Lower bounds from smaller clusters, for α μ⁺ μ⁻ μ⁻

Four point charges move in continuous three-dimensional space, with H = Σ pᵢ²/2mᵢ + Σᵢ<ⱼ qᵢqⱼ/rᵢⱼ and ħ = 1. Particles 1 to 4 are α, μ⁺, μ⁻, μ⁻, with charges +2, +1, −1, −1 and masses 35.28, 1, 1, 1 in muon masses, so that energies are in muonic hartree. Only Coulomb forces act, and nothing decays. E is the bottom of the spectrum, at zero total momentum, with identical particles symmetric in space. Labels such as 13 name groups of particles. Bound E by splitting H.

Bounds are rounded outwards (lower ones down, upper ones up). Gaps, and percentages of them, come from the printed numbers.

If H is split into pieces, E is at least the sum of their ground energies. An attraction −g/r with kinetic energy νk²/2, where the momentum k is conjugate to the separation, has the ground energy −g²/(2ν). An isolated pair has ν = 1/mᵢ + 1/mⱼ:
attracting pairs | g | ν | energy alone
13, 14 | 2 | 1/35.28 + 1 | −1.945
23, 24 | 1 | 2 | −0.25

Drop the repulsions (12, 34) and divide each particle's kinetic energy equally among its attractions. Rounded down, the pairs get ν₁₃ = ν₁₄ = 0.5141; ν₂₃ = ν₂₄ = 1, so E ≥ −½[2 × 4/0.5141 + 2 × 1/1] ≥ −8.7806. Better, particle 1 gives 0.5 to 13 and 0.5 to 14; 2 gives 0.5 to 23 and 0.5 to 24; 3 gives all to 13; 4 gives all to 14. Then ν₁₃ = ν₁₄ = 1.014; ν₂₃ = ν₂₄ = 0.5, and E ≥ −½[2 × 4/1.014 + 2 × 1/0.5] ≥ −5.9448.

At zero total momentum p₁ can be eliminated, and any combination Σcₙpₙ with cⱼ − cᵢ = 1 (and c₁ = 0) is conjugate to the separation of i and j. A semidefinite program picks
k₁₃ = 0.167p₂ + p₃ + 0.025p₄, ν₁₃ = 0.968
k₁₄ = 0.167p₂ + 0.025p₃ + p₄, ν₁₄ = 0.968
k₂₃ = −0.745p₂ + 0.255p₃ − 0.044p₄, ν₂₃ = 0.875
k₂₄ = −0.745p₂ − 0.044p₃ + 0.255p₄, ν₂₄ = 0.875
To three decimals, Σνk² is 1.025p₂² + 1.027p₃² + 1.027p₄² + 0.056p₂·p₃ + 0.056p₂·p₄ + 0.058p₃·p₄, and twice the kinetic energy is 1.028p₂² + 1.028p₃² + 1.028p₄² + 0.057p₂·p₃ + 0.057p₂·p₄ + 0.057p₃·p₄. Unrounded, the latter minus the former is positive semidefinite. So E ≥ −½[2 × 4/0.968 + 2 × 1/0.875] ≥ −5.2751.

A triple can also keep part of a repulsion. Each takes a positive part of the kinetic form, which fixes its three ν (rounded here, with their shares of the isolated values; the rest of each is spent in triples that lack that pair). Its energy is at least inf (hφ)/φ for its Hamiltonian h and any φ > 0 (Barta). Here log φ is a polynomial of 255 terms in compactified distances, and Bernstein expansions verify the infimum. With optimized shares:
134: potential −1.54/r₁₃ − 1.54/r₁₄ + 1/r₃₄, with ν₁₃ = 0.7557 (73%), ν₁₄ = 0.7557 (73%), ν₃₄ = 1.3940 (70%). Its pair 13 alone would have −1.569, and the triple is above −2.06445.
123 (and likewise 124): potential −0.46/r₁₃ − 1/r₂₃ + 1/r₁₂, with ν₁₃ = 0.2718 (26%), ν₂₃ = 1.2843 (64%), ν₁₂ = 0.3850 (37%). Its pair 23 alone would have −0.3893, and the triple is above −0.39602.
No attraction goes to 234. So E ≥ −2.06445 − 2 × 0.39602 ≥ −2.8565.

From above, the separately calculated fragments 134 + 2 give E ≤ −2.8197, which 200 correlated Gaussians don't improve. Relative to that energy:
pieces | E ≥ | gap | seconds
pairs, equal shares | −8.7806 | 211% | –
pairs, tuned shares | −5.9448 | 111% | –
pairs, mixed momenta | −5.2751 | 87% | 0.04
triples | −2.8565 | 1.3% | 42
Thus −2.8565 ≤ E ≤ −2.8197, from the row for triples. Triples close 99% of the gap that pairs leave.

The rest is uncertified. The triples' own trial energies add up to −2.8362, so up to about 55% of their gap comes from bounding them, and the rest from the splitting. With the repulsions dropped, the best triples would give about −5.16. The last column is the loss, relative to |E|, of the best splitting without that triple and its copies.
triple | loss without it
134 | 37%
123 (×2) | 43%